Building the Kantorovich potential of five electrons on 7 sites of a triangular lattice

A finite lattice model has five electrons, at most two per site. Along two unit vectors at 60°, the sites are A (2,0), B (3,0), C (0,1), D (1,1), E (2,1), F (0,2), G (1,2):

     A B
  C D E
   F G

The gate-screened pair energy 100(1/r − 1/√(r² + 4)) is rounded to w = 55, 20, 15, 8 at squared distances r² = 1, 3, 4, 7. A pair on one site has w = 80. The mean occupations are ρ = A 0.95, B 0.6, C 0.65, D 0.75, E 0.7, F 0.35, G 1. A plan is a mixture of configurations (lists of occupied sites) with these means, and V is the least mean repulsion of any plan. No quantum state with these occupations has less.

The pair energies are
   A  B  C  D  E  F  G
A 80 55 20 55 55 15 20
B    80  8 20 55  8 15
C       80 55 15 55 20
D          80 55 55 55
E             80 20 55
F                80 55
G                   80

Given any potential u on the sites, call a configuration's repulsion minus its sum of u its net energy. If c is the lowest of the 266 net energies, averaging gives V ≥ c + Σ u_i ρ_i. Start from the Hartree potential Σ_j w_ij ρ_j, rounded: u = A 227, B 177, C 167, D 273, E 254, F 193, G 220. The lowest is BDDEF, with c = 423 − 177 − 273 − 273 − 254 − 193 = −747, so V ≥ −747 + 1100.5 = 353.5.

If every lowest configuration has at most k electrons in a set S, but ρ(S) > k, raising u on S by δ gains δ(ρ(S) − k), until a fuller configuration ties. Each step scans many sets for an S with a large gain. It lists the configurations that are lowest, then one that ties with them soonest and its present net energy. A site written twice counts double, and is raised by 2δ.
1. S = ABCDEG has ρ = 4.65 but gets 4 from BDDEF. AACGG has 5 there, at 320 − 227 − 227 − 167 − 220 − 220 = −741, so δ = 6. Now u = (233, 183, 173, 279, 260, 193, 226), c = −771, V ≥ 357.4.
2. S = BCEFG has ρ = 3.3 but gets 3 from AACGG, ABCDG, BDDEF. ACEEF has 4 there, at 350 − 233 − 173 − 260 − 260 − 193 = −769, so δ = 2. Now u = (233, 185, 175, 279, 262, 195, 228), c = −777, V ≥ 358.
3. S = BEG has ρ = 2.3 but gets 2 from AACGG, ABCDG, ACEEF, BDDEF. ABCGG has 3 there, at 273 − 233 − 185 − 175 − 228 − 228 = −776, so δ = 1. Now u = (233, 186, 175, 279, 263, 195, 229), c = −779, V ≥ 358.3.
4. S = ABDEEFGG has ρ = 6.05 but gets at most 6 from AACGG, ABCDG, ABCGG, ACEEF, BBDDG, BCDEG, BDDEF. ACEEG has 7 there, at 390 − 233 − 175 − 263 − 263 − 229 = −773, so δ = 6. Now u = (239, 192, 175, 285, 275, 201, 241), c = −815, V ≥ 358.6.

The lowest configurations can now be mixed into ρ, and such a plan attains the bound:
probability | configuration | repulsion | sum of u
0.35 | AACGG | 80 + 20 + 20 + 20 + 20 + 20 + 20 + 20 + 20 + 80 = 320 | 1135
0.2 | ACEEF | 20 + 55 + 55 + 15 + 15 + 15 + 55 + 80 + 20 + 20 = 350 | 1165
0.2 | BBDDG | 80 + 20 + 20 + 15 + 20 + 20 + 15 + 80 + 55 + 55 = 380 | 1195
0.15 | BDDEF | 20 + 20 + 55 + 8 + 80 + 55 + 55 + 55 + 55 + 20 = 423 | 1238
0.05 | ACEEG | 20 + 55 + 55 + 20 + 15 + 15 + 20 + 80 + 55 + 55 = 390 | 1205
0.05 | BCDEG | 8 + 20 + 55 + 15 + 55 + 15 + 20 + 55 + 55 + 55 = 353 | 1168
Hence V = 0.35·320 + 0.2·350 + 0.2·380 + 0.15·423 + 0.05·390 + 0.05·353 = 358.6, which is 191.51 below the mean field, ½Σ_ij w_ij ρ_i ρ_j ≈ 550.11. Relative to that 191.51, the gap was 2.7% initially, 0.63% after step 1, 0.31% after step 2 and 0.16% after step 3.

A state with this density exceeds V by its mean net energy above c. The next configurations are BDDEG (2 above), ABDDG (3 above), ACEGG (4 above), AEEFF (4 above), ACDEG (5 above) and ADEEF (5 above). So any state with this density, quantum or classical, whose repulsion is at most 358.8 has at least 90% of its probability on the seven lowest ones.